Is there a bond in the 11mσ state of CH⁶⁺?

An electron in ℝ³ has H = −½Δ − 6/r_A − 1/r_B in atomic units, with A and B fixed R apart. In ξ = (r_A+r_B)/R and η = (r_B−r_A)/R, the level that becomes 11m in the united atom, 11mσ, has axial angular momentum m = 0, one node in ξ and 9 nodes in η. With its energy E(R), does W = E + 6/R have a well, or dip under its limit at infinite R?

Bounds are rounded outwards (lower ones down, upper ones up), with distances after "good to" rounded up. The percentage and the limit on t come from the printed numbers, and are rounded down.

The levels 2sσ, 3pσ, … differ only in η nodes and never cross. At large R the first 9 go to A's n = 2 to 10, so 11mσ ends at −18/121 on A, with n = 11 and parabolic numbers n₁ = 1, n₂ = 9. There W ≈ −18/121 + 5/R − 22/R² − 1331/(3R³) (uncertified), which repels at long range through the charges 1 and 5 of the fragments.

With E = −2p²/R², 2r_Ar_B(H−E) is the sum of X = −∂(ξ²−1)∂ + p²(ξ²−1) − 7Rξ on ξ > 1 and Y = −∂(1−η²)∂ + p²(1−η²) − 5Rη on |η| < 1. X's second eigenvalue α and Y's tenth β grow with p and cancel at the level, so 11mσ lies above a trial energy exactly when α + β > 0 there. On Laguerre and Legendre series, X and Y are diagonal plus a sum of squares. Dropping the squares beyond a cut gives exact floors under α and β, and zeroing the coefficients beyond it gives ceilings. At R = 90, cuts at N Laguerre and L Legendre terms give:
N | L | W ≥ | W ≤ | above −18/121?
3 | 19 | −0.9697 | −0.0610 | undecided
3 | 21 | −0.7078 | −0.0740 | undecided
3 | 24 | −0.4297 | −0.0932 | undecided
3 | 27 | −0.2290 | −0.1098 | undecided
3 | 30 | −0.1350 | −0.1212 | yes
4 | 33 | −0.1230 | −0.1228 | yes

By the virial theorem the product RE falls as R grows, with slope −⟨−½Δ⟩. So a floor under E at R keeps W ≥ −18/121 inwards as far as (RE + 6)/(−18/121). From R = 150:
E(150) ≥ −0.165, so RW ≥ 150×(−0.165) + 6 = −18.75, good to 127.
E(127) ≥ −0.172, so RW ≥ 127×(−0.172) + 6 = −15.844, good to 107.
E(107) ≥ −0.18, so RW ≥ 107×(−0.18) + 6 = −13.26, good to 90.
E(90) ≥ −0.19, so RW ≥ 90×(−0.19) + 6 = −11.1, good to 75.
E(75) ≥ −0.198, so RW ≥ 75×(−0.198) + 6 = −8.85, good to 60.
E(60) ≥ −0.204, so RW ≥ 60×(−0.204) + 6 = −6.24, good to 42.
E(42) ≥ −0.221, so RW ≥ 42×(−0.221) + 6 = −3.282, good to 23.
E(23) ≥ −0.26, so RW ≥ 23×(−0.26) + 6 = 0.02, which isn't negative.
These 8 steps (0.1 s) prove W ≥ −18/121 for all R ≤ 150. They exclude neither a well above −18/121 nor one beyond 150. The 5/R alone would allow steps of 5/(18/121) ≈ 33.6; the first is 23, and the shortest but the last 15.

At R = 90, E ≤ −0.18953 lies at least 0.0407 under −18/121, which is at least 61% of the repulsion 6/90. Multiplying both charges by t and dividing R by t multiplies E by t² and the repulsion by t³, so 11mσ would dip under its limit for t < 0.61.